He⁺ in a hard sphere with a magnetic field

In atomic units and without spin, H = ½(p + A)² − 2/r, with A = 4(−y, x, 0), in the continuum ball r < 1, with ψ = 0 at its wall. Enclose E, the lowest level with L_z = −1 and even parity in z. Levels are counted within that sector.

Bounds are rounded outwards (lower ones and floors down, upper ones up). Gaps come from the printed numbers.

Split off U = 8(x² + y²), which is at least 0 in the ball. The rest, including 4L_z, separates, and local energies bound its first levels:
level | orbital | at least
1 | 2p | 2.30
2 | 4f | 17.36
3 | 3p | 21.07

Try f = r(1 − r)Y(1, −1), where Y(ℓ, m) are normalized spherical harmonics with Condon–Shortley signs.
  (x² + y²)Y(1, −1) = r²[(4/5)Y(1, −1) − (2√14/35)Y(3, −1)], and ⟨r²⟩ = 5/12.
With ⟨½p²⟩ = 21/2 and ⟨1/r⟩ = 7/4, E ≤ 10.5 − 3.5 − 4 + 8/3 ≤ 5.67, and the variance is 47.87. Temple's bound E ≥ ⟨H⟩ − variance/(ρ − ⟨H⟩) needs a floor ρ under level 2 but above ⟨H⟩, and 17.36 is one.

To raise it, replace U by sU, so that every level rises with s. A floor ρ for one level then stays valid at larger s. There, each negative root of (H − ρ)v = μ(H − ρ)²v in a basis gives a floor ρ + 1/μ for one of the levels below (Lehmann). With 56 polynomials, and each s chosen beforehand from their Ritz values:
s | floor used | new floors, from level 1 | seconds, given the matrices
1 | 21.07 for level 3 | 4.45, 19.30 | 0.003
With ρ = 19.30 as the floor for level 2, the single function f gives E ≥ 5.667 − 47.87/13.63 ≥ 2.1. Two orthogonal functions, each normalized, do better:
function | row of H | row of H² | coefficient
r(1 − r)Y(1, −1) | 5.6667, 5.1123 | 79.9758, 275.1180 | 5
r(1 − r)(r − 5/8)Y(1, −1) | 5.1123, 26.7309 | 275.1180, 1317.3740 | −1
That mixture has ⟨H⟩ ≈ 117.2754/26 ≈ 4.5106, ⟨H²⟩ ≈ 565.589/26 ≈ 21.7534 and variance 1.41, so 4.415 ≤ E ≤ 4.511.

Lehmann's lower bound is Temple's for the best mixture. Here it and Ritz's upper bound use polynomials in r, x, y and z that vanish at the wall, and Δ ≈ 14.9 is the distance to level 2.
degree | functions | Lehmann from 17.36 | Lehmann from 19.30 | Ritz | gap/Δ | seconds, given the matrices
2 | 1 | 1.5 | 2.1 | 5.7 | 0.24 | 0.004
3 | 2 | 4.401 | 4.415 | 4.492 | 0.0052 | 0.004
4 | 4 | 4.402 | 4.416 | 4.471 | 0.0037 | 0.004
5 | 6 | 4.4539 | 4.4543 | 4.4557 | 9.4e-5 | 0.004
6 | 9 | 4.45512 | 4.45531 | 4.45557 | 1.7e-5 | 0.004
8 | 16 | 4.45552408 | 4.45552424 | 4.45552491 | 4.5e-8 | 0.003

The best function has ⟨x² + y²⟩ ≈ 0.257 (f has 0.333), and its largest weights are 0.9981 on Y(1, −1), 0.0018 on Y(3, −1) and 1.4e-6 on Y(5, −1) (uncertified).

Scaling the applied field:
factor | steps in s | level 2's floor before | after | lower | upper
0.1 | 0 | 20.96 | 20.96 | 5.9265 | 5.9266
0.3 | 0 | 20.16 | 20.16 | 5.3056 | 5.3057
0.7 | 0 | 18.56 | 18.56 | 4.5822 | 4.5823
1 | 1 | 17.36 | 19.30 | 4.4555 | 4.4556
1.3 | 1 | 16.16 | 19.32 | 4.6335 | 4.6336